²⁹Si in the p1/2–s1/2–d5/2 shell model with a surface delta force, spin 1/2

²⁹Si is modelled as eight protons and nine neutrons outside an inert ¹²C core, in the finite basis of the orbits 0p1/2, 1s1/2 and 0d5/2 at ε = 0, 3.1 and 3.9 MeV. They interact only through the surface delta force −4πA δ(Ω₁₂), with all radial integrals set to 1 and A = 0.8 MeV for pairs of isospin 0 and 1.2 MeV for isospin 1. Bound E, the lowest of the 15 levels with spin I = 1/2 and either parity.

Bounds are rounded outwards (lower ones down, upper ones up). Gaps come from the printed numbers, and each set of other percentages is rounded to sum to 100%, counting any unlisted rest.

Diagonal elements of the interaction V, in MeV:
p1/2–p1/2, J = 0, 1: −1.20, −0.80
p1/2–s1/2, J = 0, 1: −1.60, −1.07 (T = 0) and 0, −0.80 (T = 1)
p1/2–d5/2, J = 2, 3: −1.60, −0.91 (T = 0) and 0, −1.03 (T = 1)
s1/2–s1/2, J = 0, 1: −1.20, −0.80
s1/2–d5/2, J = 2, 3: −0.64, −1.60 (T = 0) and −1.44, 0 (T = 1)
d5/2–d5/2, J = 0…5: −3.60, −1.30, −0.82, −0.73, −0.34, −1.14
Between J = 0 pairs in p1/2, s1/2, d5/2, V ≈ [−1.20, −1.20, −2.08; −1.20, −1.20, −2.08; −2.08, −2.08, −3.60].

Average over all determinants of protons (p1/2)² (s1/2)² (d5/2)⁴, neutrons (p1/2)² (s1/2)² (d5/2)⁵. Pair counts times means of the unrounded V, isospin 0 then 1, are 3·(−0.8000) + 3·(−1.2000) for p1/2–p1/2, 4·(−1.2000) + 12·(−0.6000) for p1/2–s1/2, 9·(−1.2000) + 27·(−0.6000) for p1/2–d5/2, 3·(−0.8000) + 3·(−1.2000) for s1/2–s1/2, 9·(−1.2000) + 27·(−0.6000) for s1/2–d5/2 and (35/3)·(−1.0286) + (73/3)·(−0.7200) for d5/2–d5/2. With Σε = 47.5, this centroid, taken without regard to spin, is −60.02.

H is the sum over 136 pairs of V + (ε₁ + ε₂)/16, whose lowest eigenvalues, with their (J, T), are at least −5.637 (0⁺, 1), −1.992 (1⁺, 0), −1.861 (3⁺, 0) and −1.808 (2⁺, 1). So E ≥ 136·(−5.637) ≥ −766.64. By Sasaki's bound one pair state holds at most (17 − 1)/2 = 8 pairs, so filling the multiplets gives E ≥ 24·(−5.637) + 24·(−1.992) + 56·(−1.861) + 32·(−1.808) ≥ −345.17.

Minimizing ⟨H⟩ over two-body density matrices that obey necessary conditions gives a lower bound. Coupled to good angular momentum, the matrix has 30 entries, with ⟨I²⟩ = 3/4 and ⟨T²⟩ ≥ 3/4. D, Q and G require ⟨O†O⟩ ≥ 0 for O = aa, a†a† and a†a, and T1 and T2 require ⟨O†O + OO†⟩ ≥ 0 for a†a†a† and a†a†a, in blocks labelled by the rank, parity and isospin of O. Where a row's optimum clearly violates a block not yet imposed, one is named.
conditions | blocks, largest size | E ≥ | gap | violated eigenvalue | time
D | 16, 3 | −517.59 | 8485% | G(1⁺, 0): −18 | 20 ms
DQ | 32, 3 | −70.53 | 97% | G(1⁺, 0): −0.15 | 30 ms
DG | 36, 3 | −73.27 | 149% | Q(3⁺, 0): −0.17 | 30 ms
DQG | 52, 3 | −67.99 | 50% | T2(3/2⁺, 1/2): −0.014 | 40 ms
+T1 | 75, 8 | −67.99 | 50% | T2(3/2⁺, 1/2): −0.014 | 80 ms
+T2 | 102, 24 | −67.73 | 45% | – | 0.3 s
From above, diagonalization in the better parity sector (43 states, 50 ms) gives −65.35. So −67.73 ≤ E ≤ −65.35 MeV, with the lower bound from the +T2 row, whose own certificate isn't printed. Gaps to that upper bound are shares of 5.33 MeV, the trial state's gain below the centroid.

In the trial state, the DQG certificate's squares make up its gap of 2.64 MeV (G 86%, Q 14%). Of its 20 G blocks, these matter most. Listed, from unrounded values, are the lowest eigenvalue at the DQ optimum, the MeV lost if the block is dropped, its squares' value in the trial state, and the main transitions in its leading square.
block | eigenvalue | loss | value | transitions
(3⁻, 0) | −0.06 | 0.12 | 0.13 | 86% d5/2→p1/2, 14% p1/2→d5/2
(1⁺, 0) | −0.15 | 0.073 | 0.19 | 53% p1/2→p1/2, 43% d5/2→d5/2
(3⁺, 0) | −0.11 | 0.064 | 1.19 | 51% d5/2→s1/2, 38% s1/2→d5/2, 11% d5/2→d5/2
(5⁺, 0) | −0.07 | 0.049 | 0.33 | 100% d5/2→d5/2
(2⁺, 0) | −0.11 | 0.034 | 0.44 | 56% d5/2→s1/2, 44% s1/2→d5/2

The orbits' occupations (uncertified), and the number of pairs in the fullest J = 0 isotriplet:
optimum | p1/2 | s1/2 | d5/2 | pairs
DQ | 3.77 | 3.42 | 9.81 | 4.38
DQG | 3.89 | 3.42 | 9.69 | 3.57
+T1 | 3.89 | 3.42 | 9.69 | 3.57
+T2 | 3.90 | 3.42 | 9.69 | 3.51
diagonalization | 3.95 | 2.88 | 10.18 | 3.02

With ⟨H⟩ ≤ −65.35 added, the last rung proves that the lowest state has, on average, 3.16 to 4.00 nucleons in p1/2, 2.16 to 4.00 in s1/2 and 9.00 to 10.96 in d5/2.